A one-dimensional mixture of three Bose gases and two Fermi gases with contact repulsion

Spinless particles fill an infinite line, with ħ = 1, total density 1 and pair potentials λc δ(x − x′). We bound the ground-state energy per particle, E, at λ = 0.05, 0.2, 0.5 and 10.

Species | Density | Mass | c with A | c with B | c with C | c with D | c with E
A (boson) | 0.2 | 1 | 6 | 5 | 0 | 6 | 2
B (boson) | 0.2 | 1 | 5 | 8 | 1 | 0 | 3
C (boson) | 0.2 | 1 | 0 | 1 | 4 | 4 | 2
D (fermion) | 0.1 | 1 | 6 | 0 | 4 | – | 3
E (fermion) | 0.3 | 1 | 2 | 3 | 2 | 3 | –

Bounds on E and e(γ) are rounded outwards (lower ones down, upper ones up). Gaps come from the printed numbers.

A Lieb–Liniger gas of density n, inverse mass μ and coupling g has the energy density μn³e(γ)/2, with γ = g/(μn). Here e rises from γ at weak coupling to π²/3, and is enclosed from its integral equation, at the unrounded γ. The lowest state of any symmetry is bosonic, so this is a lower bound for any set of species that share μ and g. Split H into such pieces, where the μ's of those that hold a species add to at most its 1/mass, and the g's of those that hold a pair to at most its λc. The pieces' energies add to a lower bound. Like fermions never meet, so their coupling counts as ∞.

λ | Piece | n | μ | g | γ | e(γ) ≥ | Energy
0.05 | ABE | 0.7 | 0.087 | 0.1 | 1.64 | 0.9188 | 0.01371
0.05 | BCE | 0.7 | 0.043 | 0.05 | 1.66 | 0.9262 | 0.00683
0.05 | CDE | 0.6 | 0.036 | 0.05 | 2.31 | 1.154 | 0.00449
0.05 | AB | 0.4 | 0.69 | 0.15 | 0.543 | 0.3923 | 0.00866
0.05 | AD | 0.3 | 0.2 | 0.05 | 0.833 | 0.5547 | 0.00150
0.05 | CD | 0.3 | 0.4 | 0.1 | 0.833 | 0.5547 | 0.00300
0.05 | DE | 0.4 | 0.029 | 0.1 | 8.62 | 2.202 | 0.00204
0.05 | B | 0.2 | 0.18 | 0.1 | 2.78 | 1.292 | 0.00093
0.05 | D | 0.1 | 0.335 | ∞ | ∞ | 3.289 | 0.00055
0.05 | E | 0.3 | 0.805 | ∞ | ∞ | 3.289 | 0.03574
So E ≥ 0.0774. Unused coupling: AD 0.25, CD 0.05.
0.2 | ABE | 0.7 | 0.28 | 0.4 | 2.04 | 1.064 | 0.0511
0.2 | BCE | 0.7 | 0.15 | 0.2 | 1.90 | 1.016 | 0.0261
0.2 | CDE | 0.6 | 0.13 | 0.2 | 2.56 | 1.230 | 0.0173
0.2 | AB | 0.4 | 0.54 | 0.6 | 2.78 | 1.292 | 0.0223
0.2 | AD | 0.3 | 0.175 | 0.2 | 3.81 | 1.544 | 0.0036
0.2 | CD | 0.3 | 0.59 | 0.394 | 2.23 | 1.126 | 0.0090
0.2 | DE | 0.4 | 0.102 | 0.4 | 9.80 | 2.296 | 0.0075
0.2 | B | 0.2 | 0.03 | 0.4 | 66.7 | 3.101 | 0.0004
0.2 | C | 0.2 | 0.13 | 0.006 | 0.231 | 0.1871 | 0.0001
0.2 | D | 0.1 | 0.003 | ∞ | ∞ | 3.289 | 5×10⁻⁶
0.2 | E | 0.3 | 0.338 | ∞ | ∞ | 3.289 | 0.0150
So E ≥ 0.152. Unused coupling: AD 1, CD 0.206.
0.5 | ABE | 0.7 | 0.43 | 1 | 3.32 | 1.433 | 0.1057
0.5 | BCE | 0.7 | 0.22 | 0.5 | 3.25 | 1.414 | 0.0534
0.5 | CDE | 0.6 | 0.24 | 0.5 | 3.47 | 1.468 | 0.0381
0.5 | AB | 0.4 | 0.35 | 1.5 | 10.7 | 2.358 | 0.0264
0.5 | AD | 0.3 | 0.218 | 0.5 | 7.65 | 2.111 | 0.0062
0.5 | CD | 0.3 | 0.43 | 0.92 | 7.13 | 2.057 | 0.0119
0.5 | DE | 0.4 | 0.11 | 1 | 22.7 | 2.783 | 0.0098
0.5 | C | 0.2 | 0.11 | 0.08 | 3.64 | 1.506 | 0.0007
0.5 | D | 0.1 | 0.002 | ∞ | ∞ | 3.289 | 3×10⁻⁶
So E ≥ 0.252. Unused coupling: AD 2.5, BB 1, CD 0.58.
10 | ABE | 0.7 | 0.66 | 20 | 43.3 | 3.006 | 0.3402
10 | BCE | 0.7 | 0.34 | 10 | 42.0 | 2.998 | 0.1748
10 | AD | 0.3 | 0.34 | 40 | 392 | 3.256 | 0.0149
10 | CD | 0.3 | 0.655 | 30 | 153 | 3.205 | 0.0283
10 | D | 0.1 | 0.005 | ∞ | ∞ | 3.289 | 8×10⁻⁶
So E ≥ 0.558. Unused coupling: AB 30, AD 20, BB 50, CD 10, CE 10, DE 30.

From above, a group of species shares one Lieb–Liniger wavefunction, with μ averaged over its particles and g over its pairs. Groups that overlap are independent, and add the mean field λc n n′ for each two of their species. Separate domains divide the line; n is then the density inside one, and its energy is weighted by its share.

λ | Group | Domain (share) | n | μ | g | γ | e(γ) ≤ | Energy
0.05 | AB | 1 (1) | 0.4 | 1 | 0.3 | 0.750 | 0.5103 | 0.01633
0.05 | C | 1 (1) | 0.2 | 1 | 0.2 | 1.00 | 0.6393 | 0.00256
0.05 | D | 1 (1) | 0.1 | 1 | ∞ | ∞ | 3.290 | 0.00165
0.05 | E | 1 (1) | 0.3 | 1 | ∞ | ∞ | 3.290 | 0.04442
Mean field adds 0.03750, so E ≤ 0.1025.
0.2 | AB | 1 (1) | 0.4 | 1 | 1.2 | 3.00 | 1.353 | 0.0433
0.2 | C | 1 (1) | 0.2 | 1 | 0.8 | 4.00 | 1.585 | 0.0063
0.2 | D | 1 (1) | 0.1 | 1 | ∞ | ∞ | 3.290 | 0.0016
0.2 | E | 1 (1) | 0.3 | 1 | ∞ | ∞ | 3.290 | 0.0444
Mean field adds 0.1500, so E ≤ 0.246.
0.5 | A | 1 (0.7) | 2/7 | 1 | 3 | 10.5 | 2.345 | 0.0191
0.5 | C | 1 (0.7) | 2/7 | 1 | 2 | 7.00 | 2.043 | 0.0167
0.5 | E | 1 (0.7) | 3/7 | 1 | ∞ | ∞ | 3.290 | 0.0906
0.5 | B | 2 (0.3) | 2/3 | 1 | 4 | 6.00 | 1.919 | 0.0853
0.5 | D | 2 (0.3) | 1/3 | 1 | ∞ | ∞ | 3.290 | 0.0183
Mean field adds 0.1714, so E ≤ 0.402.
10 | A | 1 (0.33) | 20/33 | 1 | 60 | 99.0 | 3.161 | 0.1161
10 | C | 1 (0.33) | 20/33 | 1 | 40 | 66.0 | 3.100 | 0.1139
10 | B | 2 (0.27) | 20/27 | 1 | 80 | 108 | 3.172 | 0.1740
10 | D | 2 (0.27) | 10/27 | 1 | ∞ | ∞ | 3.290 | 0.0226
10 | E | 3 (0.4) | 0.75 | 1 | ∞ | ∞ | 3.290 | 0.2776
So E ≤ 0.705.

Method | λ = 0.05 | λ = 0.2 | λ = 0.5 | λ = 10
E ≥, pieces of one species (0.04 s per λ) | 0.0562 | 0.068 | 0.076 | 0.084
E ≥, pieces of up to two species (0.1 s) | 0.0717 | 0.127 | 0.190 | 0.298
E ≥, pieces of up to three species (0.2 s) | 0.0774 | 0.152 | 0.252 | 0.558
E ≥, pieces of up to four species (0.2 s) | 0.0774 | 0.152 | 0.252 | 0.558
E ≥, pieces of up to five species (0.2 s) | 0.0774 | 0.152 | 0.252 | 0.558
E ≤, all independent | 0.1038 | 0.259 | 0.552 | 9.585
E ≤, one group | 1.6450 | 1.645 | 1.645 | 1.645
E ≤, all apart | 0.3632 | 0.646 | 0.927 | 1.578
E ≤, best grouping | 0.1025 | 0.246 | 0.402 | 0.705
best gap/upper bound | 24% | 38% | 37% | 21%